Charge transfer with four strictly correlated electrons on 7 sites of a diamond lattice

A finite lattice model has four electrons, at most one per site. With coordinates in units of 1/√3, the sites are A (2,0,0), B (0,2,0), C (3,1,1), D (1,3,1), E (2,2,2), F (1,1,3), G (3,3,3). The Coulomb pair energy 60/r is rounded to w = 60, 37, 31, 24 at squared distances r² = 1, 8/3, 11/3, 19/3. For 0 ≤ x ≤ 0.9 the mean occupations are ρ = A 0.4, B 0.7, C 0.8, D 0.1 + x, E 0.7, F 1 − x, G 0.3. A plan is a mixture of configurations (lists of occupied sites) with these means, and V(x) is the least mean repulsion of any plan.

The pair energies are
   B  C  D  E  F  G
A 37 60 31 37 31 24
B    31 60 37 31 24
C       37 60 37 37
D          60 37 37
E             60 60
F                37

Lower bounds. For a potential u on the sites, let c be the least of repulsion minus summed u over the 35 configurations. Averaging over a plan gives V(x) ≥ c + Σ u_i ρ_i(x), a line of slope u_D − u_F. Each u below is optimal at the stated x, and a configuration that attains c is in brackets.
1. At x = 0, u = (29, 0, 52, 23, 75, 30, 16) has c = 233 − 134 = 99 (ABEF) and Σuρ = 142.8 − 7x, so V ≥ 241.8 − 7x.
2. At x = 0.9, u = (13, 13, 36, 43, 59, 7, 0) has c = 262 − 128 = 134 (ABDE) and Σuρ = 95.7 + 36x, so V ≥ 229.7 + 36x.
3. Lines 1 and 2 cross at x ≈ 0.28, where u = (11, 11, 38.5, 38.5, 61.5, 9.5, 0) has c = 219 − 83.5 = 135.5 (ABEG) and Σuρ = 99.3 + 29x, so V ≥ 234.8 + 29x.
4. Lines 1 and 3 cross at x ≈ 0.19, where u = (29, 0, 54, 25, 77, 30, 18) has c = 219 − 124 = 95 (ABEG) and Σuρ = 146.6 − 5x, so V ≥ 241.6 − 5x.
5. Lines 2 and 3 cross at x ≈ 0.73, where u = (11, 11, 36, 41, 59, 7, 0) has c = 219 − 81 = 138 (ABEG) and Σuρ = 93.3 + 34x, so V ≥ 231.3 + 34x.

Upper bounds. At both ends, and wherever the highest line changes, a plan attains it:
x = 0: 0.3 BCEF + 0.3 BCFG + 0.2 ACEF + 0.1 ABEF + 0.1 ADEF costs 0.3·256 + 0.3·197 + 0.2·285 + 0.1·233 + 0.1·256 = 241.8.
Lines 1 and 4, x = 0.2/2 = 0.1: 0.4 BCEF + 0.2 BCFG + 0.1 ABEG + 0.1 ACDF + 0.1 ACEF + 0.1 ADEF costs 0.4·256 + 0.2·197 + 0.1·219 + 0.1·233 + 0.1·285 + 0.1·256 = 241.1.
Lines 4 and 3, x = 6.8/34 = 0.2: 0.5 BCEF + 0.2 ABEG + 0.2 ACDF + 0.1 CDFG costs 0.5·256 + 0.2·219 + 0.2·233 + 0.1·222 = 240.6.
Lines 3 and 5, x = 3.5/5 = 0.7: 0.3 BCDE + 0.2 ABEG + 0.2 ACDE + 0.2 BCDF + 0.1 CDFG costs 0.3·285 + 0.2·219 + 0.2·285 + 0.2·233 + 0.1·222 = 255.1.
Lines 5 and 2, x = 1.6/2 = 0.8: 0.3 BCDE + 0.2 ACDE + 0.2 BCDG + 0.1 ABEG + 0.1 ADEF + 0.1 BCDF costs 0.3·285 + 0.2·285 + 0.2·226 + 0.1·219 + 0.1·256 + 0.1·233 = 258.5.
x = 0.9: 0.3 BCDE + 0.3 BCDG + 0.2 ACDE + 0.1 ABDE + 0.1 ADEF costs 0.3·285 + 0.3·226 + 0.2·285 + 0.1·262 + 0.1·256 = 262.1.
Mixing neighbouring plans attains it in between, so V is exact throughout. Its greatest sag below its end-to-end chord is 5.71, and relative to that the largest gap was 55% with 2 lines, 3.3% with 3 and 2.5% with 4.

At a kink two potentials are optimal, so their difference stops a combination of counts n from fluctuating:
x | slope | in every optimal plan
0.1 | −7 → −5 | n(ABF) = 2
0.2 | −5 → 29 | 63n(D) + 58n(B) + 5n(CE) − 5n(F) = 63, and also n(BD) = 1
0.7 | 29 → 34 | 2n(D) + n(ABG) = 3
0.8 | 34 → 36 | n(ABD) = 2
For any bias b between −5 and 29, V(x) − bx is least at x = 0.2.